Local energies of the spin-1 Ising sawtooth chain with a field along x

Each cell n ∈ ℤ has spins aₙ and bₙ of length 1 (ħ = 1), and

H = Σₙ [aᶻₙbᶻₙ + bᶻₙaᶻₙ₊₁ + 0.5 aᶻₙaᶻₙ₊₁ − 0.5 (aˣₙ + bˣₙ)].

Bound the ground-state energy per cell, e, by Barta's inequality with Jastrow functions.

Bounds are rounded outwards (lower ones down, upper ones and ⟨H⟩ up). Gaps come from the printed bounds.

No off-diagonal element in the z basis is positive. The ground state is then nonnegative, so for any ψ > 0, e is an average of the local energy Hψ/ψ per cell over configurations, and at least its minimum. For spins of length s and z component m, put ψ = φ Π √binomial(2s, s + m). A step from m to m ± 1 then contributes s ∓ m in place of a square root. A pattern lists the sites in the order a₁, b₁, a₂, … and repeats. In patterns, +, 0 and − are m = 1, 0 and −1.

For φ = 1 the local energy is 1.5 on ++, −0.5 on +0, −2.5 on +−, −1 on 0+, −1.5 on ++−+ and −2 on +−0−, and a search of all patterns finds nothing lower than −2.5.

For φ = Πₙ u^((aᶻₙ)² + (bᶻₙ)²), lowering aᶻₙ multiplies φ by u^(−2aᶻₙ + 1); lowering bᶻₙ, by u^(−2bᶻₙ + 1) (with the values before the move).

pattern | local energy | at u = 2
++ | 2.5 − u⁻¹ | 2.0000
+0 | 0.5 − 0.5(u⁻¹ + u) | −0.7500
+− | −1.5 − u⁻¹ | −2.0000
0+ | −0.5(u⁻¹ + u) | −1.2500
00 | −u | −2.0000
+−0− | −1 − 0.75u⁻¹ − 0.25u | −1.8750

Each piece of the local energy depends on at most three consecutive spins, so a configuration is a path through overlapping words, and the lowest is a cycle. The table shows a few, including the lowest from a search of them all, the pattern +−, so e ≥ −2.

For φ = Πₙ u^((aᶻₙ)²) v^(aᶻₙbᶻₙ + bᶻₙaᶻₙ₊₁) w^((bᶻₙ)²), lowering aᶻₙ multiplies φ by u^(−2aᶻₙ + 1) v^(−bᶻₙ₋₁ − bᶻₙ); lowering bᶻₙ, by v^(−aᶻₙ − aᶻₙ₊₁) w^(−2bᶻₙ + 1).

pattern | local energy | at u = 5/4, v = 3/5, w = 5/3
++ | 2.5 − 0.5(u⁻¹v⁻² + v⁻²w⁻¹) | 0.5556
+0 | 0.5 − 0.5u⁻¹ − 0.25(v⁻²w + v²w) | −1.2074
+− | −1.5 − 0.5(u⁻¹v² + v²w⁻¹) | −1.7520
0+ | −0.5w⁻¹ − 0.25(uv⁻² + uv²) | −1.2806
+0−0 | −0.5 − 0.5(u⁻¹ + w) | −1.7333
+−0− | −1 − 0.25u⁻¹v² − 0.5vw⁻¹ − 0.125(uv⁻² + uv²) | −1.7423

With words of three spins, the search finds no cycle below the pattern +−, so e ≥ −1.752.

For φ = Πₙ u^((aᶻₙ)²) v^(aᶻₙbᶻₙ + bᶻₙaᶻₙ₊₁) w^((bᶻₙ)²) t^(bᶻₙbᶻₙ₊₁), lowering aᶻₙ multiplies φ by u^(−2aᶻₙ + 1) v^(−bᶻₙ₋₁ − bᶻₙ); lowering bᶻₙ, by v^(−aᶻₙ − aᶻₙ₊₁) w^(−2bᶻₙ + 1) t^(−bᶻₙ₋₁ − bᶻₙ₊₁).

pattern | local energy | at u = 8/7, v = 5/9, w = 16/11, t = 6/5
++ | 2.5 − 0.5(u⁻¹v⁻² + v⁻²w⁻¹t⁻²) | 0.3091
+0 | 0.5 − 0.5u⁻¹ − 0.25(v⁻²w + v²w) | −1.2279
+− | −1.5 − 0.5(u⁻¹v² + v²w⁻¹t⁻²) | −1.70871
0+ | −0.5w⁻¹t⁻² − 0.25(uv⁻² + uv²) | −1.2526
+−0− | −1 − 0.25u⁻¹v² − 0.5vw⁻¹t⁻² − 0.125(uv⁻² + uv²) | −1.7071
0+−0−+ | −0.5 − (1/3)(u⁻¹v + vw⁻¹t⁻¹) − (1/12)(v⁻²wt² + v²wt⁻² + uv⁻² + uv²) | −1.6976

With words of five spins, the search finds no cycle below the pattern +−, so e ≥ −1.7088.

A matrix-product state of bond dimension 16 gives e ≤ −1.6856. Each row below optimizes one factor for every product of z components of its type and of even degree. Distances count places in the order above. The factors printed above were simplified, so a row of the same type can do better. A gap is the distance to −1.6856 as a fraction of |e| ≈ 1.6856.

products | factors | e ≥ | gap | some lowest patterns | ⟨H⟩ in ψ | time
one site | 2 | −2 | 19% | 00, −+ | −0.79999 | 0.01 s
pairs, distance ≤ 1 | 4 | −1.735 | 2.9% | +−, −+, +0−0 | −1.561 | 0.02 s
pairs, distance ≤ 2 | 6 | −1.707 | 1.3% | +−, −+, +−0− | −1.613 | 0.01 s
pairs, distance ≤ 3 | 8 | −1.706 | 1.2% | +−, −+, ++−− | −1.622 | 0.05 s
pairs, distance ≤ 4 | 10 | −1.704 | 1.1% | +−, −+, +0+− | not computed | 0.4 s
degree ≤ 4, distance ≤ 1 | 6 | −1.716 | 1.8% | +−, 00, −+ | −1.579 | 0.01 s
degree ≤ 4, distance ≤ 2 | 16 | −1.6893 | 0.22% | +−, 0+, −+ | −1.655 | 0.08 s

So local energies and that state give −1.6893 ≤ e ≤ −1.6856. The lower bound comes from the optimized factors of the row “degree ≤ 4, distance ≤ 2”, by a separate certificate that is not printed. For comparison, locally translation-invariant density matrices on four spins give e ≥ −1.6871 (0.06 s), a gap of 0.0015, which is 2.5 times narrower than the 0.0037 of local energies. Altogether, with those density matrices, −1.6871 ≤ e ≤ −1.6856.